Cutting a Möbius ladder with 7 rungs into fragments: lower bounds in the Hubbard model

The 14 sites have one orbital each, and the 21 bonds are 1–2–…–14, 1–8, 1–14, 2–9, 3–10, 4–11, 5–12, 6–13 and 7–14. The Hamiltonian is H = −t Σ hᵢⱼ + U Σ nᵢ↑nᵢ↓, where hᵢⱼ = Σσ (c†ᵢσ cⱼσ + h.c.) hops along a bond. Here t = 1 and U = 6, so energies are in units of t.

We bound E₀, the lowest energy of this finite lattice model with 13 electrons, using interacting pieces of at most six sites.

Bounds are rounded outwards (lower ones down, upper ones up), unless marked “about”. Gaps and percentages come from the printed numbers.

From above, the best determinant found gives −7.287 and a matrix-product state of bond dimension 200 gives E₀ ≤ −8.807, with a hopping energy of −13.8. For a lower bound, put xᵢ = nᵢ − 1 and qᵢ = xᵢ²/2. Since Σxᵢ = −1, the on-site terms equal 6Σqᵢ − 3, and any multiple μ(Σxᵢ + 1) can be subtracted. If H is cut into pieces, E₀ is at least the sum of their lowest eigenvalues, each taken over all electron numbers N and spins S (Anderson's bound).

Start with the bonds. Each term is shared equally among those of the 21 pieces that contain it. Here μ = −3.6, which leaves a constant of 0.6. Like pieces share a row.

piece | how many | N, S | energy ≥
−h₁₂ + 2(q₁ + q₂) + 1.2(x₁ + x₂) | 21 | 2, 0 | −1.237

So E₀ ≥ 0.6 − 21×1.237 = −25.377.

The next table tunes the shares, then adds a free-electron piece that spans the whole graph (its minimum is −Σ|one-electron levels|), and then lets overlapping pieces trade terms Sᵢ·Sⱼ, xᵢxⱼ and longer hops that cancel in the sum. Each entry has its own tuned μ.

pieces | how many | sites in each | equal | tuned | free piece | trades | gap/hopping energy | seconds
bonds | 21 | 2 | −25.25 | −25.25 | −17.63 | −17.63 | 64% | 0.2
stars (a site and its neighbours) | 14 | 4 | −14.74 | −13.17 | −13.17 | −13.07 | 31% | 0.3
connected triples | 42 | 3 | −17.96 | −17.31 | −15.81 | −15.34 | 47% | 0.4
squares | 7 | 4 | −15.16 | −15.16 | −14.21 | −14.04 | 38% | 0.3
connected sets of four | 77 | 4 | −16.52 | −12.93 | −12.93 | −12.53 | 27% | 2.2
fused squares (joined in pairs where they share a bond) | 7 | 6 | −11.82 | −11.22 | −11.22 | −11.14 | 17% | 3.5
bonds with all their neighbours | 21 | 6 | −12.43 | −11.18 | −11.18 | −11.03 | 16% | 12

For the bonds with all their neighbours, the three steps remove 35%, 0% and 4% of the equal shares' gap. Without the free piece, the tuned bonds do worse than simply dropping U, which gives about −19.86.

Here is a whole certificate on the bonds with all their neighbours, with the shares from the column “tuned” rounded. Here μ = −1.59, which leaves a constant of −1.41. Copies are images under the symmetries of H. A piece's slack is its mean in the symmetry-averaged trial state less its bound.

piece | copies | N, S | energy ≥ | slack
−0.08(h₁₂ + h₃₄) − 0.18h₂₃ − 0.07(h₂₉ + h₃,₁₀) − 0.04h₉,₁₀ + 0.14(q₁ + q₄ + q₉ + q₁₀) + 0.78(q₂ + q₃) + 0.06(x₁ + x₄) + 0.17(x₂ + x₃) + 0.04(x₉ + x₁₀) | 14 | 5, 1/2 | −0.257 | 0.073
−0.31(h₁₂ + h₂₃ + h₈₉ + h₉,₁₀) − 0.15(h₁₈ + h₃,₁₀) − 0.42h₂₉ + 0.81(q₁ + q₃ + q₈ + q₁₀) + 2.26(q₂ + q₉) + 0.26(x₁ + x₃ + x₈ + x₁₀) + 0.53(x₂ + x₉) | 7 | 6, 0 | −0.891 | 0.202

So E₀ ≥ −1.41 − 14×0.257 − 7×0.891 = −11.245. The slacks of all copies add up to 2.436, which is this certificate's gap up to rounding, and 58% of that lies in the piece on {1, 2, 3, 8, 9, 10} and its images. The best entry in the table of all the cuts gives −11.03 ≤ E₀ ≤ −8.807.